12 + 8 + 1 unequal charges on the sphere S² with the logarithmic repulsion −ln r

21 classical particles lie on the unit sphere in ℝ³: 12 of kind A with charge q = 1, 8 of kind B with charge q = 2 and 1 of kind C with charge q = 4. A pair at chord distance r has the energy qq′ times −ln r. Enclose the lowest total energy E₀.

Bounds are rounded outwards (lower ones down, upper ones up). Unless stated otherwise, gaps come from the printed bounds.

With t = x·y = 1 − r²/2, two unit charges have f(t) = −½ ln(2 − 2t). The zonal polynomials of S² are P₁ = t, P₂ = (3t² − 1)/2, P₃ = (5t³ − 3t)/2, P₄ = (35t⁴ − 30t² + 3)/8, … By the addition theorem, Σ_ij z_i z_j P_k(t_ij) ≥ 0 for any weights z.

First take z = q. Then any h = Σ c_k P_k ≤ f with c₁, c₂, … ≥ 0 gives E₀ ≥ [1024c₀ − 60h(1)]/2, as Σq = 32 and Σq² = 60. That is the Delsarte–Yudin problem for M = 256/15 ≈ 17.067 equal particles. If their low multipoles vanished, a particle's partners would have Σ t^j = M⟨t^j⟩ − 1, with the uniform average ⟨t^j⟩, that is −1, 4.6889, −1, 2.4133, −1, 1.4381, … The best h of degree m touches f at the nodes t of their Gauss or Radau rule, with weights w, and proves 30 Σ w f. The table uses the unrounded t and w.
m | t (w) | f(t) | lower bound
1 | −0.062 (16.07) | −0.3768 | −181.7
2 | −1 (3.96), 0.245 (12.1) | −0.6931, −0.2062 | −157.3
3 | −0.613 (7.82), 0.460 (8.25) | −0.5857, −0.03822 | −146.86
4 | −1 (1.69), −0.365 (7.88), 0.548 (6.5) | −0.6931, −0.5021, 0.05053 | −143.93
5 | −0.814 (3.93), −0.153 (6.71), 0.596 (5.43) | −0.6443, −0.4179, 0.1060 | −142.88
6 | −1 (0.55), −0.738 (3.95), −0.112 (6.29), 0.602 (5.27) | −0.6931, −0.6229, −0.3996, 0.1135 | −142.80

A single h touches f at the same t for all pairs, whatever their charges. Instead give pairs of the kinds a and b their own h_ab = c_ab + Σ G_k[a, b] P_k ≤ f. If the matrices G_k are positive semidefinite, each multipole term T_k = ½ Σ_ij q_i q_j G_k[a_i, a_j] P_k(t_ij) is nonnegative, and E is a constant plus Σ_pairs qq′(f − h_ab) + Σ T_k. A certificate of degree 3, checked in interval arithmetic, is
h_AA = −0.24532 + 0.6392 P₁ + 0.2455 P₂ + 0.1034 P₃
h_AB = −0.24651 + 0.6248 P₁ + 0.23 P₂ + 0.0849 P₃
h_AC = −0.25307 + 0.5952 P₁ + 0.1977 P₂ + 0.0573 P₃
h_BB = −0.24901 + 0.6108 P₁ + 0.2157 P₂ + 0.0698 P₃
h_BC = −0.2572 + 0.5819 P₁ + 0.1853 P₂ + 0.0471 P₃
The lone C has no pair of its own, and G_k[C, C] = 0.5544, 0.1593, 0.0318. The G_k pass an exact positivity test, with determinants 7.1×10⁻¹⁰, 3.4×10⁻⁹, 1.6×10⁻¹⁰. The constant is qq′c_ab for each pair, less ½q² Σ_k G_k[a, a] for each particle:
E₀ ≥ 66 × (−0.24532) + 192 × (−0.24651) + 48 × (−0.25307) + 112 × (−0.24901) + 64 × (−0.2572) − 6 × 0.9881 − 16 × 0.8963 − 8 × 0.7455 = −146.25172.

Semidefinite programs give the best certificates. The middle columns are the dual optimum's nearest shell with at least 0.05 partners, as t (partners), and are uncertified.
degree | A around A | A around B | A around C | B around B | B around C | lower bound | seconds
1 | −0.003 (11) | −0.037 (12) | −0.111 (12) | −0.071 (7) | −0.148 (8) | −181.4 | 0.09
2 | 0.327 (8.63) | 0.28 (9.28) | 0.172 (6.68) | 0.23 (4.88) | 0.116 (7.38) | −156.9 | 0.1
3 | 0.563 (6.65) | 0.502 (5.33) | 0.351 (6.04) | 0.438 (4.07) | 0.28 (4.6) | −146.24 | 0.2
5 | 0.737 (4.47) | 0.65 (2.57) | 0.421 (6.84) | 0.559 (3.5) | 0.327 (2.91) | −141.708 | 0.3
8 | 0.784 (2.25) | 0.68 (3.66) | 0.514 (4.02) | 0.554 (2.23) | 0.376 (3.26) | −141.1266 | 0.6
13 | 0.783 (2.26) | 0.684 (3.35) | 0.513 (5.22) | 0.57 (2.36) | 0.383 (2.19) | −141.0868 | 0.8
22 | 0.784 (1.99) | 0.684 (3.63) | 0.513 (5.51) | 0.57 (2.18) | 0.382 (1.97) | −141.0862 | 2.2

The best of 800 numerical descents (point group C1) has its nearest pairs in these ranges (up to four in a row).
pairs | t (partners) | energy of all such pairs
A around A | 0.82 to 0.72 (2.83), 0.42 to 0.16 (2.67), 0.09 (0.17), −0.02 to −0.07 (0.67) | −13.98508
A around B | 0.73 to 0.6 (2.88), 0.32 to 0.03 (3), −0.03 to −0.28 (1.75), −0.36 to −0.73 (3) | −55.01840
A around C | 0.53 to 0.5 (4), 0.03 (1), −0.08 (2), −0.26 (1) | −15.29858
B around B | 0.61 to 0.55 (2.5), 0.08 to 0.06 (0.5), −0.02 to −0.06 (0.5), −0.13 to −0.16 (0.75) | −32.37768
B around C | 0.4 to 0.38 (3), −0.13 (1), −0.32 (1), −0.44 (1) | −24.35855
So −141.0862 ≤ E₀ ≤ −141.0382. Relative to the correlation energy (the 47.94 saved over random positions), the gap is 3.7% with a single h of degree 6, and with matrices 84% at degree 1, 33% at 2, 11% at 3, 1.4% at 5, 0.18% at 8, 0.10% at 13 and 0.10% at 22.

From unrounded values, the last gap comes from f − h on AB pairs (21%), f − h on AA pairs (14%), T₈ (10%), T₁₀ (8%) and other terms, each no larger (47% in all). In the degree-22 certificate, the top eigenvectors of G₁, G₂, …, times the charges, weight a C 3.61, 2.89, 1.93, 0.85, −0.19, −1.02 times as much as an A, against the charge ratio 4.